Free energy of the general five-state clock model on the square-centred square–octagon lattice

The infinite square-centred square–octagon lattice has sites A to E in each cell (x,y). The bonds are A–B, A–C, A–D, A–E(0,−1), B–C, B–D(−1,0), B–E, C–D, C–E, D–E and their translates, where a bare letter means cell 0. Each site has an arrow at 0 to 4 times 72°. δᵢⱼ is 1 for parallel arrows, aᵢⱼ is 1 for arrows 72° apart, and both are otherwise 0. The Boltzmann weight has a factor (1/8)^δᵢⱼ · 2^aᵢⱼ for each bond. Z sums these weights on a box of N sites with free boundaries. Bound p = lim (ln Z)/N, which is −βf per site.

Bounds are rounded outwards (lower ones down, upper ones up). Gaps and percentages come from the printed numbers.

Label sublattices by x + y mod 2, and give the states 0, 1, 2, 3, 4 independent probabilities (11/477, 88/159, 1/477, 181/477, 20/477) on A₀ and E₀; (36/169, 1/169, 114/169, 1/169, 17/169) on A₁ and E₁; (17/159, 1/159, 36/53, 1/159, 32/159) on B₀ and D₀; (1/25, 188/475, 1/475, 256/475, 11/475) on B₁ and D₁; (8/17, 4/51, 1/17, 10/51, 10/51) on C₀; (16/83, 15/83, 5/83, 7/83, 40/83) on C₁. By Gibbs–Bogoliubov, p is at least any state's entropy plus its mean log weight, here 0.9980 + 0.1281 ln(1/8) + 1.2532 ln 2, so p ≥ 1.6002.

Order the sites by y, then x, then letter, and write the weight as a product of one factor W per site, which depends on that site and on a few earlier ones, its shield. Summing over the last site turns its W into a number R(shield), and so on backwards, so each site multiplies Z by between min R and max R. Moving a positive factor from some sites in one W to their translates in another leaves p unchanged, and can make R more even. Each site is numbered 0, and its shield 1, 2, … is the first k of its list, but always includes those before the semicolon, with which it interacts.
A: E(0,−1); D(−1,0), E(1,−1), E(−1,0), E(2,−1)
B: A, D(−1,0); E(1,−1), E(−1,0), E(2,−1)
C: B, A; E(1,−1), E(−1,0), E(2,−1)
D: C, A; B, E(1,−1), E(2,−1)
E: D, C, B; E(−1,0), E(−2,0)
Shield states are listed up to rotations and reflections of all the spins together.

With nothing moved, only the sites that interact with site 0 matter.
A: W = (1/8)^δ₀₁ · 2^a₀₁, and R = 1/8 + 2×2 + 2 = 49/8 always.
B: W = (1/8)^(δ₀₁ + δ₀₂) · 2^(a₀₁ + a₀₂), so R(00) = 1/64 + 2×4 + 2 = 641/64, R(01) = 2×1/4 + 2×2 + 1 = 11/2, R(02) = 2×1/8 + 4 + 2×2 = 33/4.
C: W = (1/8)^(δ₀₁ + δ₀₂) · 2^(a₀₁ + a₀₂), so R(00) = 1/64 + 2×4 + 2 = 641/64, R(01) = 2×1/4 + 2×2 + 1 = 11/2, R(02) = 2×1/8 + 4 + 2×2 = 33/4.
D: W = (1/8)^(δ₀₁ + δ₀₂) · 2^(a₀₁ + a₀₂), so R(00) = 1/64 + 2×4 + 2 = 641/64, R(01) = 2×1/4 + 2×2 + 1 = 11/2, R(02) = 2×1/8 + 4 + 2×2 = 33/4.
E: W = (1/8)^(δ₀₁ + δ₀₂ + δ₀₃) · 2^(a₀₁ + a₀₂ + a₀₃), so R(000) = 1/512 + 2×8 + 2 = 9217/512, R(001) = R(010) = R(011) = 1/32 + 1/2 + 2 + 1 + 4 = 241/32, R(002) = R(020) = R(022) = 1/64 + 8 + 1/8 + 2 + 4 = 905/64, R(012) = R(014) = R(021) = 2×1/4 + 1/2 + 2×2 = 5, R(013) = R(023) = R(024) = 2×1/4 + 2×4 + 1/8 = 69/8.
Hence 49/8 × 11/2 × 11/2 × 11/2 × 5 ≤ e^(5p) ≤ 49/8 × 641/64 × 641/64 × 641/64 × 9217/512, and 1.707 ≤ p ≤ 2.324.

At k = 1, move factors from 1,2 of C to 0,1 of B; 1,2 of D to 0,2 of C; 1,2 of E to 0,1 of D and 2,3 of E to 0,1 of C.
A: W = (1/8)^δ₀₁ · 2^a₀₁, and R = 1/8 + 2×2 + 2 = 49/8 always.
B: W = (1/8)^(δ₀₁ + δ₀₂) · 2^(a₀₁ + a₀₂) · (6/5)^δ₀₁ · (4/5)^a₀₁, so R(00) = 3/160 + 2×16/5 + 2 = 1347/160, R(01) = 3/10 + 1/5 + 2 + 1 + 8/5 = 51/10, R(02) = 3/20 + 16/5 + 1/8 + 2 + 8/5 = 283/40.
C: W = (1/8)^(δ₀₁ + δ₀₂) · 2^(a₀₁ + a₀₂) · (5/6)^(−δ₀₂ + δ₁₂) · (5/4)^a₁₂ · (3/4)^(a₀₁ + a₀₂), so R(00) = 1/64 + 2×15/8 + 2×5/6 = 1043/192, R(01) = 15/64 + 9/32 + 2×15/8 + 5/4 = 353/64, R(02) = 1/8 + 9/4 + 3/20 + 2×3/2 = 221/40.
D: W = (1/8)^(δ₀₁ + δ₀₂) · 2^(a₀₁ + a₀₂) · (5/6)^δ₁₂ · (3/2)^δ₀₁ · (4/3)^(−a₀₁ + a₁₂), so R(00) = 5/256 + 2×5/2 + 2×5/6 = 5135/768, R(01) = 1/2 + 1/4 + 8/3 + 4/3 + 2 = 27/4, R(02) = 3/16 + 3 + 1/8 + 2 + 3/2 = 109/16.
E: W = (1/8)^(δ₀₁ + δ₀₂ + δ₀₃) · 2^(a₀₁ + a₀₂ + a₀₃) · (2/3)^δ₁₂ · (4/3)^(a₁₂ + a₂₃), so R(000) = 9217/768, R(001) = 241/36, R(002) = 905/96, R(010) = 241/18, R(011) = 241/24, R(012) = 80/9, R(013) = R(023) = 23/2, R(014) = R(021) = 2/3 + 2×1/3 + 2×8/3 = 20/3, R(020) = R(022) = 1/64 + 8 + 1/8 + 2 + 4 = 905/64, R(024) = 69/8.
Hence 49/8 × 51/10 × 1043/192 × 5135/768 × 20/3 ≤ e^(5p) ≤ 49/8 × 1347/160 × 221/40 × 109/16 × 905/64, and 1.786 ≤ p ≤ 2.044.

Next, arbitrary moved factors are optimized for each side separately, the lower one by a local search. The upper bound is then the Markov entropy decomposition, which replaces the entropy per site by that of a site given its shield. Gaps are relative to Δ = p − 1.3322, the gain over uniformly random states, which is 0.607 at the midpoint of the best bounds.
k | shield states | p ≥ | p ≤ | gap/Δ | time
1 | 23 | 1.801 | 2.036 | 39% | 0.1 s
2 | 25 | 1.826 | 2.003 | 29% | 0.1 s
3 | 65 | 1.911 | 1.959 | 7.9% | 0.2 s
4 | 315 | 1.9344 | 1.9433 | 1.5% | 0.3 s
5 | 1,565 | 1.9370 | 1.9408 | 0.63% | 3 s

The Bethe approximation, 2.0153, lies 12% of Δ above the best upper bound. At k = 4, the upper bound is 2.324 with nothing moved, no better with one-site factors, 1.9559 with pairs, 1.9434 with triples and 1.9433 with four-site factors, as with all factors.

The local distribution that attains the k = 5 upper bound has, uncertified, ⟨δᵢⱼ⟩ = 0.028 and ⟨aᵢⱼ⟩ = 0.590, against 0.064 and 0.627 in the product state. With the weight 2^(aᵢⱼ) changed to w^(aᵢⱼ), w = 20/11 gives p ≤ 1.8298 and w = 11/5 gives p ≤ 2.0546. As p is convex in ln w, with slope 2⟨aᵢⱼ⟩, chords to p ≥ 1.9370 prove 0.562 ≤ ⟨aᵢⱼ⟩ ≤ 0.617, averaged over bonds.